Free energy of a mixed-spin Heisenberg cluster on an open chain of 4

Quantum spins a, c of size 3/2 and b, d of size 1 have H = ΣJ S·S′ = a·b + c·d + 2 b·c. With ħ and Boltzmann's constant 1, bound F = −T ln Z at T = 2.

Bounds are rounded outwards (lower ones down, upper ones up), and the gaps between them come from the printed numbers.

There are 4² × 3² = 144 states. With X = S(S + 1) = 15/4 and 2, the means mₙ of Hⁿ over them are m₁ = 0, m₂ = ΣJ²XX′/3 = (2×2×(15/4) + 4×2×(15/4))/3 = 15 and, with no triangles, m₃ = −ΣJ³XX′/6 = −(2×2×(15/4) + 8×2×(15/4))/6 = −25/2. Exact integer traces give the next ones as 5615/12, −8835/8, 937145/48, −7484855/96.

Adding angular momenta, a·b ≥ −5/2, 2 b·c ≥ −5 and c·d ≥ −5/2, so H ≥ −10. Parallel spins give the ceiling 6.

Z/144 is the mean over the spectrum of φ(x) = exp(−(1/2)x), whose derivatives alternate in sign. A Gauss, Radau or Lobatto rule replaces the spectrum by a few weighted nodes with the same first K moments. It fixes none, one or both of those two ends as nodes, and the others are the roots of an orthogonal polynomial. By Hermite's remainder it overestimates Z if it has a node at −10, and otherwise underestimates it.
K = 2: Radau gives (3/23) φ(−10) + (20/23) φ(3/2) ≈ 19.36 + 0.41, so F ≥ −15.908.
   Radau gives (12/17) φ(−5/2) + (5/17) φ(6) ≈ 2.4638 + 0.0146, so F ≤ −11.754.
K = 3: Lobatto gives (39/644) φ(−10) + 0.7131 φ(−19/18) + (115/508) φ(6) ≈ 8.988 + 1.209 + 0.011, so F ≥ −14.586.
   Gauss, from the roots of 6x² + 5x − 90, gives 0.4465 φ((−5 − √2185)/12) + 0.5535 φ((−5 + √2185)/12) ≈ 3.856 + 0.097, so F ≤ −12.688.
K = 4: Radau, from the roots of 276x² − 328x − 3303, gives 0.03035138 φ(−10) + 0.523663 φ(−2.91585) + 0.44599 φ(4.1043) ≈ 4.50454 + 2.25020 + 0.05729, so F ≥ −13.778.
   Radau, from the roots of 156x² + 688x − 945, gives 0.2839 φ(−5.510) + 0.5576 φ(1.099) + (465/2933) φ(6) ≈ 4.463 + 0.322 + 0.008, so F ≤ −13.073.
K = 5: Lobatto, from the roots of 55980x² + 130692x − 461759, gives 0.016436 φ(−10) + 0.36849 φ(−4.2675) + 0.4803 φ(1.933) + 0.1348 φ(6) ≈ 2.439 + 3.112 + 0.183 + 0.007, so F ≥ −13.435.
   Gauss, from the roots of x³ + 2.2664x² − 29.306x − 21.496, gives 0.18481 φ(−6.3490) + 0.4969 φ(−0.7069) + 0.3183 φ(4.789) ≈ 4.420 + 0.708 + 0.029, so F ≤ −13.220.
K = 6: Radau, from the roots of x³ − 0.08410x² − 26.51x + 6.633, gives 0.009677 φ(−10) + 0.2620 φ(−5.229) + 0.4614 φ(0.2506) + 0.2669 φ(5.062) ≈ 1.436 + 3.579 + 0.407 + 0.021, so F ≥ −13.329.
   Radau, from the roots of x³ + 6.256036x² − 11.71056x − 45.66423, gives 0.120312 φ(−6.99697) + 0.40466 φ(−2.2109) + 0.3653 φ(2.952) + 0.1097 φ(6) ≈ 3.9782 + 1.2223 + 0.0835 + 0.0055, so F ≤ −13.271.

Twenty traces took <0.01 s. Gaps are relative to −T ln 144 − F, which is 3.35 at the last row's midpoint, and K = 11 is skipped.
K | F ≥ | F ≤ | gap
6 | −13.329 | −13.271 | 1.7%
7 | −13.294 | −13.281 | 0.39%
8 | −13.2875 | −13.2849 | 0.078%
9 | −13.28591 | −13.28550 | 0.012%
10 | −13.285672 | −13.285605 | 0.0020%
12 | −13.2856224 | −13.2856211 | 3.9×10⁻⁵%
For the lower bound at K = 6, the floor −8.26 from a certified diagonalization gives −13.301.

Lieb's coherent-state bounds put Z/144 between those of classical spins of lengths S and S + 1. On this tree they are products of sinh(u)/u over bonds, where u is |J|/T times the two lengths. The shorter spins have u = 3/4 (×2), 3/2 and the longer ones 5/2 (×2), 5, so −18.87 ≤ F ≤ −11.00.

The susceptibility has χT = tr M²e^(−H/T)/Z, with M = ΣSᶻ. The same rules bound that trace, on the spectrum weighted by M², and it is divided by the opposite bound on Z. The mean of M² over all states is ΣX/3 = 23/6, that of M²H is (2/9)ΣJXX′ = 20/3, and higher powers of H give 1175/18, 355/2, 136535/72, 345725/72. With K = 12:
T | F ≥ | F ≤ | χT ≥ | χT ≤
8 | −40.711 | −40.710 | 3.081 | 3.082
4 | −21.746 | −21.745 | 2.531 | 2.532
2 | −13.286 | −13.285 | 1.905 | 1.906
1 | −10.032 | −10.030 | 1.349 | 1.352
1/2 | −8.98 | −8.91 | 0.82 | 1.13